Ten s and d bosons between the U(5) and SU(3) limits: the lowest L = 4 level

In the interacting boson model of a nucleus, ten bosons occupy one s and five d states. With n_d the number of d bosons, d̃_m = (−1)^m d_(−m) and T_k = [d† × d̃] coupled to rank k,
H = 8 n_d − Q·Q − n_d², Q = d†s + s†d̃ − (√7/2) T₂,
in units of the quadrupole strength. Bound E, the lowest energy with angular momentum L = 4.

After allowing for any numerical error, bounds are rounded outwards (lower ones down, upper ones up), and gaps come from the printed numbers. In the pair matrices, diagonal elements are rounded down, and the others away from zero.

Q is a generator of SU(3), and Q·Q = C/2 − 3L(L + 1)/8, with the Casimir C = λ² + μ² + λμ + 3λ + 3μ. So at L = 4, H = f − 0.5 C, with f = 8 n_d − n_d² + 7.5, and E is at least the sum of the parts' minima. This L allows the d-boson seniorities τ = 2, 3, 4, 5, 6, … with n_d = τ, τ + 2, …, and f is least at n_d = 10, τ = 2. With C ≤ 20·23 (at λ = 20, μ = 0), E ≥ −12.5 − 230 ≥ −242.50.

H is also a sum over 45 pairs, once one-body terms are shared among 9 partners. On the pair states (s², d²) of spin 0, (sd, d²) of spin 2 and d² of spin 4, the pair Hamiltonian, rounded so that its lowest eigenvalues can only fall, is [−1.1112, −4.4722; −4.4722, −4.5556], [−2.0834, 3.7417; 3.7417, −0.3056] and −2.0556, with lowest eigenvalues ≥ −7.6258, −5.0404 and −2.0556. So E ≥ 45·(−7.6258) ≥ −343.17. Fixing ⟨L·L⟩ = 20 gives −235.79. That optimum is no state, since its unrounded moments give ⟨|d†s − s†d̃|²⟩ ≈ −101 and ⟨T₃·T₃⟩ ≈ −24.

Squares of one-body operators can't be negative, so they can be subtracted from H first, as can any multiple of L·L − 20, which vanishes in this sector. The best choice, rounded, is O₁†·O₁ + 0.311 (L·L − 20), with O₁ = −0.36 d†s + 0.46 s†d̃ + 0.04 (√7/2) T₂. The pair matrices become [−1.1169, −3.7316; −3.7316, −1.1533], [−2.5895, 3.7342; 3.7342, 1.2375] and −4.8693, with lowest eigenvalues ≥ −4.8668, −4.872 and −4.8693. So E ≥ 45·(−4.872) ≥ −219.24. Unrounded, the bound is −219.15. Reoptimized, it falls to −223.14 without the squares of rank 2, while any other one kind can be left out to these digits.

The lowest L = 4 states of the three symmetry limits, and diagonalization (159 states), give upper bounds. The relaxations' moments are uncertified.
source | bound on E | ⟨n_d⟩ | ⟨n_d²⟩ | ⟨Q·Q⟩
U(5) vibrator | ≤ −66.49 | 2.00 | 4.00 | 78.50
O(6) γ-soft rotor | ≤ −137.13 | 4.55 | 23.09 | 150.41
SU(3) rotor | ≤ −214.98 | 6.49 | 44.41 | 222.50
diagonalization | ≤ −216.06 | 6.91 | 50.05 | 221.29
with squares (30 ms) | ≥ −219.15 | 6.88 | 52.74 | 221.47
pairs and L·L (20 ms) | ≥ −235.79 | 6.79 | 67.93 | 222.20
So −219.15 ≤ E ≤ −216.06, with the lower bound from the unrounded squares, which aren't printed. Relative to the quadrupole energy 221.29, the gaps are 12% for the separate Casimirs, 8.9% for pairs with ⟨L·L⟩ fixed and 1.4% with squares.

Two lower bounds and the upper bound, for even L up to 8:
L | Casimirs | with squares | E ≤
0 | −250.00 | −225.36 | −222.84
2 | −247.75 | −223.50 | −220.80
4 | −242.50 | −219.15 | −216.06
6 | −234.25 | −212.30 | −208.68
8 | −223.00 | −202.95 | −198.72
E(2) − E(0) lies between −0.66 and 4.56, so these bounds don't order the two.